CH⁶⁺ at a bond length of 2.5, lowest δ state: a lower bound from the local energy, built term by term

An electron moves around two fixed nuclei on the z axis: A, of charge 6, at z = −1.25, and B, of charge 1, at z = 1.25. Its distances are a from A and b from B. E is the lowest level with angular momentum 2 about the z axis. In atomic units, without the constant Coulomb energy between A and B,
  H = −∇²/2 + V, with V = −6/a − 1/b.
A large variational calculation gives E ≈ −2.35138 (computed), and the continuum for this symmetry starts at 0. The task is to prove a lower bound without a basis set.

The configurations are |a − b| ≤ 2.5 ≤ a + b. Let c = (a² + b² − 6.25)/(2ab), the cosine of the angle between the directions to A and B. The lowest state is unique and has no nodes beyond those that its symmetry forces, so it is χ times a function of a and b, where χ = (x + iy)². As ∇²χ = 0, ∇²(χf) = χΔf, where Δf = ∇²f + 2∇χ·∇f/χ. Then
  |∇a|² = 1, |∇b|² = 1, ∇a·∇b = c, Δa = 6/a, Δb = 6/b.

The local energy of φ = χ exp(−S) is
  W = Hφ/φ = V + ΔS/2 − |∇S|²/2.
For any state ψ of this form, integration by parts gives ⟨ψ|H − W|ψ⟩ = ∫|∇ψ − ψ∇φ/φ|²/2 ≥ 0, so E ≥ inf W (Barta's inequality). Here S must be finite inside the region. It may have cusps, but no kink across a surface, which would add a delta function to W. W is concave in the coefficients of S, so optimizing them is a convex problem with one constraint for each configuration, and only a few constraints are active. Adding a multiple of f to S changes W at the rate Δf/2 − ∇S·∇f. It can raise the best bound by at most its coefficient times the sum of these rates, weighted by the active constraints' Lagrange multipliers. Limits are for ε → 0⁺. Where W diverges, the constraint is that its leading coefficient is not negative, and the rates are those of that coefficient. The rates use the printed coefficients. Multipliers and optimized values are only computed. The multipliers add up to 1, apart from those where W diverges, and negligible ones are left out. “Proved” means that W ≥ the bound, with its denominators cleared, was verified rigorously for all configurations by Bernstein subdivision. Proved bounds are rounded down, and the gaps and their percentages come from the bounds and E as printed.

Start with S = αa + βb, for which
  W = 3(α − 2)/a + (3β − 1)/b − α²/2 − β²/2 − αβc.
With β = 0.334 and α = 2, E ≥ −2.73 is proved, which leaves a gap of 0.38 to the computed E.
At the optimum, the active constraints are:
  (1) a = 2, b = 4.5 (on the axis, on the side of A): W = −α²/2 − αβ − β²/2 + 3α/2 + 2β/3 − 29/9, multiplier 1
  (2) a = 2.5 + ε, b = ε (at B): εW → 3β − 1, multiplier 0.56
  (3) a = ε, b = 2.5 + ε (at A): εW → 3α − 6, multiplier 0.28
Constraint (1) lies on a = b − 2.5, where
  W = (3β − 1)/b − (α + β)²/2 + 6(α − 2)/(2b − 5).

Each new term comes from a scan of simple ones, with constants sized from the variational wave function. Every candidate in turn is added, with all the coefficients roughly optimized, and one is picked by how much of the gap it closes, with a penalty for a long Δf. The other candidates shown are sampled afterwards, favouring those that gain, but leaving out any that beat it or nearly tie. Pairs of the candidates shown are tried too, though some may be skipped. A pair is kept only if it looks clearly better than those tried that include the term picked and have no tiny coefficient. The search also tries dropping a term that it added earlier, or changing any constant in it. These tries are reported only when they are adopted.

Round 1. About 45 candidates are tried for a term γf, including these:
  f = a/(3 + b), Δf = 6/(a(3 + b)) − 6a/(b(3 + b)²) − 2c/(3 + b)² + 2a/(3 + b)³.
  f = (a − b)⁶, Δf = 36(a − b)⁵/a − 36(a − b)⁵/b + 60(1 − c)(a − b)⁴.
  f = a²/(1 + a²), Δf = 2(7 + 3a²)/(1 + a²)³.
  f = ab, Δf = 6a/b + 6b/a + 2c. It makes ε²W → −2γ² at a = 1/ε + 2.5, b = 1/ε, so γ = 0.
  f = (a − b)², Δf = 28 − 12a/b − 12b/a − 4c.
  f = ln(5 + a² + b²), Δf = 5(33 + 4a² + 4b²)/(5 + a² + b²)².
With all the coefficients optimized again:
  f | rates at (1), (2), (3) | weighted sum | best γ | bound
  a/(3 + b) | −0.065, −0.83, 0.55 | −0.38 | −1.4 | −2.61
  (a − b)⁶ | −490, −1800, −1800 | −2000 | −0.00054 | −2.44
  a²/(1 + a²) | −0.22, 0, 0 | −0.22 | no gain (meaning under about 1% of what is left to gain)
  (a − b)² | −4.2, −15, −15 | −17 | −0.030 | −2.38
  ln(5 + a² + b²) | −0.66, 0, 0 | −0.66 | no gain
Keep (a − b)², so that S = αa + βb + γ(a − b)².
With γ = −0.03, β = 0.2 and α = 1.907, E ≥ −2.379 is proved, which leaves a gap of 0.028.
At the optimum, the active constraints are:
  (1) a = 1.42, b = 2.88 (on the side of A): multiplier 0.95
  (2) a = 3.4, b = 0.9 (on the axis, on the side of B): multiplier 0.05
Constraint (2) lies on a = 2.5 + b, where
  W = (3β − 15γ − 1)/b − (α + β)²/2 + 6(α + 5γ − 2)/(5 + 2b).

Round 2. About 45 candidates are tried for a term δf, including these:
  f = (a − b)⁶.
  f = 1/(a + b), Δf = −6/(a(a + b)²) − 6/(b(a + b)²) + 4(1 + c)/(a + b)³.
  f = (a − b)⁴, Δf = 24(a − b)³/a − 24(a − b)³/b + 24(1 − c)(a − b)².
  f = a²/(1 + a²).
  f = (a − b)³, Δf = −18a²/b + 66a + 18b²/a − 66b − 12ac + 12bc.
  f = (a − b)²/(5 + (a − b)²), Δf = 5(125 − 215a² + 430ab − 215b² − 12a⁴ + 48a³b − 72a²b² + 48ab³ − 12b⁴)/(2ab(5 + a² − 2ab + b²)³).
  f = ln(2 + a), Δf = 6/(a(2 + a)) − 1/(2 + a)².
With all the coefficients optimized again:
  f | rates at (1), (2) | weighted sum | best δ | bound
  (a − b)⁶ | 63.7, −1440 | −11 | −0.000076 | −2.3779
  1/(a + b) | 0.038, 0.050 | 0.039 | 0.15 | −2.3732
  (a − b)⁴ | 11, −150 | 3.0 | 0.0010 | −2.3755
  a²/(1 + a²) | −0.16, −0.070 | −0.16 | −0.047 | −2.3720
  (a − b)³ | −3.6, −46 | −5.7 | −0.0028 | −2.3637
  (a − b)²/(5 + (a − b)²) | −0.055, −0.48 | −0.076 | −0.14 | −2.3683
  ln(2 + a) | −0.025, −0.24 | −0.036 | −0.20 | −2.3732
Keep (a − b)³, so that S = αa + βb + γ(a − b)² + δ(a − b)³.
With δ = −0.0028, γ = −0.0272, β = 0.163 and α = 1.935, E ≥ −2.364 is proved, which leaves a gap of 0.013.
At the optimum, the active constraints are:
  (1) a = 1.58, b = 2.73 (on the side of A): multiplier 0.87
  (2) a = 0.9, b = 3.4 (on the axis, on the side of A): multiplier 0.11
  (3) a = 3.5, b = 1 (on the axis, on the side of B): multiplier 0.02

Round 3. About 45 candidates are tried for a term ηf, including these:
  f = ln(30 + a² + b²), Δf = 5(173 + 4a² + 4b²)/(30 + a² + b²)².
  f = ln(3 + b), Δf = 6/(b(3 + b)) − 1/(3 + b)².
  f = a²/(3 + a²), Δf = 18(7 + a²)/(3 + a²)³.
  f = (a − b)⁶.
  f = ln(a + b), Δf = 6/(a(a + b)) + 6/(b(a + b)) − 2(1 + c)/(a + b)².
  f = ab/(20 + ab), Δf = −5(500 − 560a² − 25ab − 560b² − 12a³b − 12ab³)/(ab(20 + ab)³).
With all the coefficients optimized again:
  f | rates at (1), (2), (3) | weighted sum | best η | bound
  ln(30 + a² + b²) | 0.041, −0.12, −0.13 | 0.020 | 0.42 | −2.3568
  ln(3 + b) | 0.0084, −0.20, 0.19 | −0.011 | −0.42 | −2.3611
  a²/(3 + a²) | −0.12, 0.49, −0.14 | −0.053 | −0.079 | −2.3599
  (a − b)⁶ | 33, −1400, −1300 | −150 | −0.000027 | −2.3615
  ln(a + b) | −0.077, −0.10, −0.17 | −0.081 | −0.096 | −2.3560
  ab/(20 + ab) | −0.0098, 0.12, 0.074 | 0.0062 | 0.53 | −2.3616
Keep ln(a + b), so that S = αa + βb + γ(a − b)² + δ(a − b)³ + η ln(a + b).
With η = −0.096, δ = −0.0027, γ = −0.027, β = 0.1863 and α = 1.9541, E ≥ −2.3561 is proved, which leaves a gap of 0.0047.
At the optimum, the active constraints are:
  (1) a = 1.74, b = 2.89 (on the side of A): multiplier 0.93
  (2) a = 1, b = 3.5 (on the axis, on the side of A): multiplier 0.04
  (3) a = 0.7, b = 1.8 (between A and B, on the side of A): multiplier 0.03
  (4) a = ε, b = 2.5 + ε (at A): εW → 3α − 15γ + 225δ/4 + 6η/5 − 6, multiplier 0.065
  (5) a = 2.5 + ε, b = ε (at B): εW → 3β − 15γ − 225δ/4 + 6η/5 − 1, multiplier 0.013
Constraint (3) lies on a = 1.25 + 0.5ℓ, b = 1.25 − 0.5ℓ for some ℓ, where
  W = 4γ + 12δℓ + 12(5α + 2η − 10)/(5(5 + 2ℓ)) + 24γℓ/(5 + 2ℓ) + 36δℓ²/(5 + 2ℓ) + 4(15β + 6η − 5)/(5(5 − 2ℓ)) − 24γℓ/(5 − 2ℓ) − 36δℓ²/(5 − 2ℓ) − (α − β + 4γℓ + 6δℓ²)²/2.

Round 4. About 40 candidates are tried for a term ζf, including these:
  f = a/(3 + b).
  f = (a − b)⁶.
  f = (a − b)⁴.
  f = ln(1 + a²), Δf = 14/(1 + a²) − 4a²/(1 + a²)².
  f = ab/(a + b), Δf = −(25ab − 12a⁴ − 12a³b − 12ab³ − 12b⁴)/(2ab(a + b)³).
With all the coefficients optimized again:
  f | rates at (1), (2), (3), (4), (5) | weighted sum | best ζ | bound
  a/(3 + b) | −0.056, 0.15, 0.45, 0.55, −0.83 | −0.0076 | −0.050 | −2.3560
  (a − b)⁶ | 28, −1300, 99, −1800, −1800 | −160 | −0.000026 | −2.3538
  (a − b)⁴ | 9.2, −130, 35, −190, −190 | −10 | −0.00033 | −2.3532
  ln(1 + a²) | −0.40, 0.90, 2.5, 0, 0 | −0.26 | −0.017 | −2.3555
  ab/(a + b) | −0.20, 0.42, 1.1, 3, 3 | 0.098 | no gain
Keep (a − b)⁴, so that S = αa + βb + γ(a − b)² + δ(a − b)³ + η ln(a + b) + ζ(a − b)⁴.
With ζ = −0.00033, η = −0.097, δ = −0.0033, γ = −0.0233, β = 0.1736 and α = 1.9653, E ≥ −2.35328 is proved, which leaves a gap of 0.0019.
At the optimum, the active constraints are:
  (1) a = 2.03, b = 2.6 (on the side of A): multiplier 0.527
  (2) a = 1.4, b = 3.22 (on the side of A): multiplier 0.43
  (3) a = 0.34, b = 2.16 (between A and B, on the side of A): multiplier 0.04
  (4) a = 3.5, b = 1 (on the axis, on the side of B): multiplier 0.003
  (5) a = 2.5 + ε, b = ε (at B): εW → 3β − 15γ − 225δ/4 − 375ζ/2 + 6η/5 − 1, multiplier 0.00044

Round 5. About 35 candidates are tried for a term κf, including these:
  f = ln(3 + b).
  f = 1/(a + b).
  f = (a − b)⁶.
  f = a², Δf = 14. It makes ε²W → −2κ² at a = 1/ε + 2.5, b = 1/ε, so κ = 0.
With all the coefficients optimized again:
  f | rates at (1), (2), (3), (4), (5) | weighted sum | best κ | bound
  ln(3 + b) | 0.013, −0.095, 0.62, 0.19, 1 | −0.0082 | no gain
  1/(a + b) | 0.047, 0.054, −1.6, 0.060, −0.48 | −0.016 | −0.14 | −2.35169
  (a − b)⁶ | 2.0, 37, 230, −1300, −1800 | 21 | 0.0000066 | −2.35311
Keep 1/(a + b), so that S = αa + βb + γ(a − b)² + δ(a − b)³ + η ln(a + b) + ζ(a − b)⁴ + κ/(a + b).
With κ = −0.14, ζ = −0.00033, η = −0.1795, δ = −0.0033, γ = −0.02319, β = 0.18492 and α = 1.97679, E ≥ −2.35171 is proved, which leaves a gap of 0.00033.

In all, S = 1.97679a + 0.18492b − 0.02319(a − b)² − 0.0033(a − b)³ − 0.1795 ln(a + b) − 0.00033(a − b)⁴ − 0.14/(a + b)
gives E ≥ −2.35171. The gap is 0.087% of the first one, and 0.014% of the binding energy. Optimized, all the terms give −2.35169, and leaving out one that was added earlier would give:
  without (a − b)²: −2.396
  without (a − b)³: −2.3666
  without ln(a + b): −2.3552
  without (a − b)⁴: −2.3545